Two-electron density-matrix bounds for HBeSH, (8e, 8o)

The model geometry is planar Cs, with these bond lengths in Å: Be–S 1.92; Be–H1 1.33; S–H2 1.35. Angles: S–Be–H1 180°, H2–S–Be 92°. H is the Coulomb Hamiltonian of 8 electrons in the 8 natural orbitals of a ¹A′ CASSCF/def2-SVP solution, with 7 inner orbitals (6 a′, 1 a″) kept full. This finite model is defined by its integrals in double precision, and its lower bounds say nothing about the continuum.

Orbitals (Cs labels; main atomic weights; outer means beyond the valence shells):
1 (a′): σ(Be–S, S–H2); S 3s 69%, H2 1s 13%
2 (a″): S 3pπ
3 (a′): σ(S–H2); S 3p 63%, H2 1s 28%
4 (a′): on S; S 3p 75%, S 3s 17%
5 (a′): σ*(S–H2); H2 1s 38%, S 3p 36%, non-valence 12%
6 (a′): outer S d
7 (a″): partly outer S d
8 (a′): outer S d

The determinant Φ with occupations |22220000⟩ lies at −413.2185 hartree. E is H's lowest singlet eigenvalue, in millihartree (mEh) from there, and −E will be called the correlation energy. How closely does each positivity condition bound E, and what does it forbid?

Energy bounds are rounded outwards (lower ones down, upper ones up). The gaps and percentages that follow come from the printed numbers, and are rounded down where marked ≥.

⟨H⟩ is linear in the one- and two-electron density matrices (the moments), so its minimum under conditions that every state obeys is a lower bound, here certified in interval arithmetic. The minimizing moments are called the optimum. With annihilators a, occupations n = a†a and their total N, ⟨B†B⟩ ≥ 0 for any linear combination B of monomials aa (D), a†a† (Q) or a†a (G). For aaa (T1) or a†aa (T2), the three-electron terms cancel in ⟨B†B + BB†⟩ ≥ 0. The moments are spin-invariant, and obey the sum rules ⟨X(N − 8)⟩ = ⟨XS_z⟩ = 0 for X = 1 or a†a. So the 8 electrons form 10 singlet and 18 triplet pairs, as do the 8 holes. The 616 distinct moments fill blocks of these sizes.
operators | A′ | A″
D, Q, spin 0 | 24 | 12
D, Q, spin 1 | 16 | 12
G, spin 0 | 40 | 24
G, spin 1 | 40 | 24
T1, spin 1/2 | 94 | 74
T1, spin 3/2 | 26 | 30
T2, spin 1/2 | 288 | 224
T2, spin 3/2 | 120 | 104

H couples Φ by V = 97 mEh to a function with occupations |22022000⟩ that lies Δ = 1146 above it, so those two alone reach about Δ/2 − √(V² + Δ²/4) = −8.2. Full CI (924 ¹A′ functions) gives a state Ψ with the leading weights |22220000⟩ 0.960, |22022000⟩ 0.0053, |21210110⟩ 0.0040, |22111001⟩ 0.0040, |22202000⟩ 0.0032, |20220200⟩ 0.0023 and occupations 1.997, 1.979, 1.974, 1.968, 0.032, 0.019, 0.018, 0.014. Ψ proves E ≤ −68.056 and is numerically exact, so a lower bound's gap to that is its own slack. Among cheaper upper bounds, CISD (87 functions) gives −65.8, CISDT (299 functions) gives −66.56 and CISDTQ (625 functions) gives −68.032.

In the ladder, Pauli caps each spin orbital at one electron. An eigenvalue is the least value of a condition's mean square over B with coefficients of norm 1, and the last column has those below −10⁻⁵ of the next two conditions, at each optimum.
conditions | E ≥ | gap | gap over −E | seconds | eigenvalues
D | −3667 | 3598.944 | 5288% | 0.2 | Q −2.9, G −12
D+Pauli | −2220 | 2151.944 | 3162% | 0.2 | Q −1.0, G −3.9
DQ | −331 | 262.944 | 386% | 0.2 | G −0.59, T1 −0.15
DG | −94.7 | 26.644 | 39% | 0.3 | Q −0.033, T1 −0.030
DQG | −84.44 | 16.384 | 24% | 0.3 | T1 −0.0076, T2 −0.012
DQG+T1 | −73.52 | 5.464 | 8.0% | 0.7 | T2 −0.0033
DQG+T2 | −68.319 | 0.263 | 0.39% | 4.4 | T1 −0.00002
DQG+T1+T2 | −68.319 | 0.263 | 0.39% | 5.5 | –

D alone lets orbital 1 [σ(Be–S, S–H2)] hold 3.48 electrons, and Pauli closes 40% of the D gap.

The D+Pauli optimum violates Q, for example on orbitals 1 [σ(Be–S, S–H2)] and 4 [on S]. Take B₁ = a†₁↑a†₁↓ and B₂ = a†₄↑a†₄↓.
rounded mean of | Ψ | D+Pauli
B₁†B₁ = (1−n₁↑)(1−n₁↓) = 1 − n₁↑ − n₁↓ + n₁↑n₁↓ | 0.001 | 0.500
B₂†B₂ = (1−n₄↑)(1−n₄↓) = 1 − n₄↑ − n₄↓ + n₄↑n₄↓ | 0.009 | 0.394
B₁†B₂ = a₁↓a₁↑a†₄↑a†₄↓ = a†₄↑a†₄↓a₁↓a₁↑ | 0.002 | −1.364
In the last column the cross term's size exceeds the Cauchy–Schwarz limit √(0.500×0.394) = 0.444. For B = B₁ + B₂, ⟨B†B⟩ = 0.500 + 0.394 − 2×1.364 = −1.834, against 0.014 in Ψ. In all, Q closes 88% of the D+Pauli gap. Imposing this 2×2 block alone gives E ≥ −2178, or 2.2% of the gain from Q. All of Q on these 2 orbitals gives E ≥ −2085, or 7.1% of that gain.

The DQ optimum violates G, for example on orbitals 6 [outer S d] and 7 [partly outer S d]. Take B₁ = a†₆↑a₇↓ and B₂ = a†₇↑a₆↓.
rounded mean of | Ψ | DQ
B₁†B₁ = (1−n₆↑)n₇↓ = n₇↓ − n₆↑n₇↓ | 0.008 | 0.015
B₂†B₂ = n₆↓(1−n₇↑) = n₆↓ − n₆↓n₇↑ | 0.008 | 0.010
B₁†B₂ = a†₇↓a₆↑a†₇↑a₆↓ = −a†₇↑a†₇↓a₆↓a₆↑ | −0.004 | −0.073
In the last column the cross term's size exceeds the Cauchy–Schwarz limit √(0.015×0.010) = 0.012. For B = B₁ + B₂, ⟨B†B⟩ = 0.015 + 0.010 − 2×0.073 = −0.121, against 0.008 in Ψ. In all, G closes 94% of the DQ gap. Imposing this 2×2 block alone gives E ≥ −321, or 4.1% of the gain from G. All of G on these 2 orbitals gives E ≥ −301, or 12% of that gain.

The DG optimum violates Q, for example on orbitals 2 [S 3pπ], 3 [σ(S–H2)] and 5 [σ*(S–H2)]. Take B₁ = a†₅↑a†₅↓, B₂ = a†₂↑a†₂↓ and B₃ = a†₃↑a†₃↓.
rounded mean of | Ψ | DG
B₁†B₁ = (1−n₅↑)(1−n₅↓) = 1 − n₅↑ − n₅↓ + n₅↑n₅↓ | 0.9789 | 0.9764
B₂†B₂ = (1−n₂↑)(1−n₂↓) = 1 − n₂↑ − n₂↓ + n₂↑n₂↓ | 0.0056 | 0.0098
B₃†B₃ = (1−n₃↑)(1−n₃↓) = 1 − n₃↑ − n₃↓ + n₃↑n₃↓ | 0.0071 | 0.0082
B₁†B₂ = a₅↓a₅↑a†₂↑a†₂↓ = a†₂↑a†₂↓a₅↓a₅↑ | −0.0129 | −0.0262
B₁†B₃ = a₅↓a₅↑a†₃↑a†₃↓ = a†₃↑a†₃↓a₅↓a₅↑ | −0.0729 | −0.0920
B₂†B₃ = a₂↓a₂↑a†₃↑a†₃↓ = a†₃↑a†₃↓a₂↓a₂↑ | 0.0025 | −0.0067
For B = B₁ + 4B₂ + 6B₃, the last column gives ⟨B†B⟩ = 0.9764 + 16×0.0098 + 36×0.0082 − 8×0.0262 − 12×0.0920 − 48×0.0067 = −0.2068, against 0.4661 in Ψ. In all, Q closes 39% of the DG gap. Imposing this 3×3 block alone gives E ≥ −94.5, or 1.9% of the gain from Q. All of Q on these 3 orbitals gives E ≥ −94.5, or 1.9% of that gain.

The DQG optimum violates T1, for example on orbitals 2 [S 3pπ], 6 [outer S d] and 7 [partly outer S d]. For B = a₇↑a₆↑a₂↑ (braces are anticommutators), {B†, B} = n₂↑n₆↑n₇↑ + (1−n₂↑)(1−n₆↑)(1−n₇↑) = 1 − n₂↑ − n₆↑ − n₇↑ + n₂↑n₆↑ + n₂↑n₇↑ + n₆↑n₇↑ has the mean 0.0012 in Ψ, but −0.0015 in that optimum. In all, T1 closes 67% of the DQG gap. Imposing this inequality alone gives E ≥ −84.27, or 1.6% of the gain from T1. All of T1 on these 3 orbitals gives E ≥ −84.26, or 1.6% of that gain.

The DQG optimum violates T2, for example on orbitals 2 [S 3pπ], 3 [σ(S–H2)], 5 [σ*(S–H2)], 7 [partly outer S d] and 8 [outer S d]. Take B₁ = a†₇↑a₈↑a₅↑ and B₂ = a†₂↑a₅↑a₃↑.
rounded mean of | Ψ | DQG
{B₁†, B₁} = n₅↑(1−n₇↑)n₈↑ + (1−n₅↑)n₇↑(1−n₈↑) = n₇↑ − n₅↑n₇↑ + n₅↑n₈↑ − n₇↑n₈↑ | 0.0098 | 0.0074
{B₂†, B₂} = (1−n₂↑)n₃↑n₅↑ + n₂↑(1−n₃↑)(1−n₅↑) | 0.0043 | 0.0014
{B₁†, B₂} = −[n₅↑ + (1−n₅↑)]a†₂↑a†₈↑a₇↑a₃↑ = −a†₂↑a†₈↑a₇↑a₃↑ | 0.0025 | 0.0047
In the last column the cross term's size exceeds the Cauchy–Schwarz limit √(0.0074×0.0014) = 0.0032. For B = B₁ − 2B₂, ⟨B†B + BB†⟩ = 0.0074 + 4×0.0014 − 4×0.0047 = −0.0058, against 0.0170 in Ψ. In all, T2 closes 98% of the DQG gap. Imposing this 2×2 block alone gives E ≥ −84.41, or 0.2% of the gain from T2. All of T2 on these 5 orbitals gives E ≥ −83.61, or 5.1% of that gain.

The DQG+T1 optimum violates T2, for example on orbitals 1 [σ(Be–S, S–H2)] and 3 [σ(S–H2)]. For B = a†₁↓a₃↑a₁↑, {B†, B} = n₁↑(1−n₁↓)n₃↑ + (1−n₁↑)n₁↓(1−n₃↑) = n₁↓ − n₁↑n₁↓ + n₁↑n₃↑ − n₁↓n₃↑ has the mean 0.0003 in Ψ, but −0.0002 in that optimum. In all, T2 closes 95% of the DQG+T1 gap. Imposing this inequality alone gives E ≥ −73.49, or 0.6% of the gain from T2. All of T2 on these 2 orbitals gives E ≥ −73.48, or 0.8% of that gain.

The optima's moments, here and above, are uncertified. In this selection, n with no arrow counts both spins, and S is an orbital's spin.
rounded mean of | Ψ | DQG+T1+T2 | DQG+T1 | DQG | DQ
n₁ | 1.997 | 1.997 | 1.995 | 1.991 | 1.968
n₂ | 1.979 | 1.979 | 1.974 | 1.972 | 1.832
n₃ | 1.974 | 1.974 | 1.973 | 1.969 | 1.882
n₄ | 1.968 | 1.968 | 1.966 | 1.965 | 1.873
n₅ | 0.032 | 0.032 | 0.036 | 0.036 | 0.131
n₆ | 0.019 | 0.019 | 0.021 | 0.024 | 0.104
n₇ | 0.018 | 0.018 | 0.019 | 0.024 | 0.113
n₈ | 0.014 | 0.014 | 0.016 | 0.019 | 0.098
a†₅↑a†₅↓a₃↓a₃↑ | −0.073 | −0.073 | −0.076 | −0.085 | −0.219
a†₅↑a†₅↓a₄↓a₄↑ | −0.056 | −0.056 | −0.056 | −0.059 | −0.139
a†₆↑a†₆↓a₂↓a₂↑ | −0.049 | −0.049 | −0.059 | −0.066 | −0.206
S₂·S₇ | −0.005 | −0.005 | −0.005 | −0.005 | 0.000

So −68.319 ≤ E ≤ −68.056. CISD provably holds at least 65.8/84.44 ≥ 77.9% of the correlation energy by DQG, and 65.8/68.319 ≥ 96.3% by DQG+T1+T2.